Certified correlations of the spin-(1, ½) Heisenberg two-leg ladder

Each cell n ∈ ℤ has spins aₙ and bₙ of lengths 1 and ½ (ħ = 1), and

H = Σₙ [aₙ·aₙ₊₁ + bₙ·bₙ₊₁ + aₙ·bₙ].

Bound the mean of O = aₙ·bₙ, averaged over n, in every ground state, and then other correlations.

Bounds, including those on probabilities, are rounded outwards (lower ones down, upper ones up). Widths and probabilities come from the printed bounds.

The spectrum of O runs from −1 to 0.5. A matrix-product state of bond dimension χ = 48 has energy at most U = −2.3222 per cell. A ground state of H is a trial state for H + tΣₙO, so if that operator's energy is at least L(t), then t⟨O⟩ ≥ L(t) − U.

For t = 2, that operator is the sum of the translates of

K = 0.5 a₁·a₂ + 0.5 a₂·a₃ + b₁·b₂ + a₁·b₁ + 2 a₂·b₂.

The lowest sectors of K begin at −3.654 for total spin 0, −4.213 for 1 and −3.012 for 2. So ⟨O⟩ ≥ (−4.213 + 2.3222)/2 ≥ −0.946.

For t = −1, take

K = 0.5 a₂·a₃ + 0.5 a₃·a₄ + 0.5 b₁·b₂ + 0.5 b₂·b₃.

The lowest sectors of K begin at −2 for total spin ½, −2 for 3/2 and −1.25 for 5/2. So ⟨O⟩ ≤ (−2 + 2.3222)/(−1) ≤ −0.322.

Averaged over translations, any state's density matrix on the consecutive sites b₁, a₂, b₂, a₃, b₃, a₄, b₄, a₅, b₅ (written b₁…b₅) has equal marginals on its first and last seven spins. Minimizing the energy over all such matrices, at round values of t picked with hindsight from the optimization below, gives:

t | L(t) | ⟨O⟩
−1 | −1.968 | ≤ −0.354
−0.5 | −2.090 | ≤ −0.464
−0.2 | −2.2619 | ≤ −0.301
0.5 | −2.781 | ≥ −0.918
1 | −3.205 | ≥ −0.883
2 | −4.115 | ≥ −0.897

With t optimized for each side, and shown rounded, the interval closes as follows. Each row rests on separate certificates, which are not printed. At infinite t, H drops out, which leaves a bound on O alone, such as an end of its spectrum. Widths are fractions of the operator's spectral range.

best cluster tried of each length, by L(0) | L(0) | best t (lower, upper) | ⟨O⟩ | width | time
a₁…b₂ | −3.031 | ∞, −1.946 | −1 to 0.307 | 87% | 0.2 s
a₁…a₃ | −2.543 | 1.98, −0.8756 | −0.934 to −0.077 | 57% | 0.08 s
b₁…a₄ | −2.445 | 1.62, −0.64 | −0.925 to −0.388 | 36% | 0.09 s
b₁…b₄ | −2.431 | 1.4, −0.608 | −0.910 to −0.396 | 34% | 0.1 s
a₁…b₄ | −2.431 | 1.4, −0.608 | −0.910 to −0.396 | 34% | 0.5 s
b₁…b₅ | −2.399 | 1.072, −0.513 | −0.882 to −0.465 | 28% | 3 s

Without any U, b₁…b₅ allows −1 to 0.5; with U = −1.74999 (χ = 1), −1 to 0.197; with U = −2.138 (χ = 2), −0.975 to −0.187; with U = −2.275 (χ = 4), −0.918 to −0.381; with U = −2.308 (χ = 8), −0.895 to −0.438.

The same method bounds other means. The last two columns, from the density matrix that gives L(0) and from the trial state, are uncertified.

operator | spectral range | proved on b₁…b₅ | width | at L(0) | trial state
aₙ·aₙ₊₁ | 3 | −1.430 to −1.186 | 8.1% | −1.329 | −1.270
bₙ·bₙ₊₁ | 1 | −0.431 to −0.248 | 18% | −0.359 | −0.341
aₙ·bₙ | 1.5 | −0.882 to −0.465 | 28% | −0.710 | −0.712
bₙ·aₙ₊₁ | 1.5 | 0.341 to 0.498 | 10% | 0.462 | 0.446
bₙ·aₙ₊₂ | 1.5 | −0.603 to −0.218 | 26% | −0.441 | −0.363
aₙ·aₙ₊₂ | 3 | 0.608 to 1 | 13% | 0.892 | 0.747
bₙ·bₙ₊₂ | 1 | 0.091 to 0.249 | 16% | 0.205 | 0.176
bₙ·aₙ₊₃ | 1.5 | 0.133 to 0.495 | 24% | 0.433 | 0.282
aₙ·aₙ₊₃ | 3 | −1.408 to −0.377 | 34% | −1.044 | −0.603

These averages over n have consequences. The spins aₙ and aₙ₊₁ are entangled for at least some n, as −1.186 < −1, the limit for separable states. The spins aₙ and bₙ add up to ½ with mean probability 64.3 to 92.2%.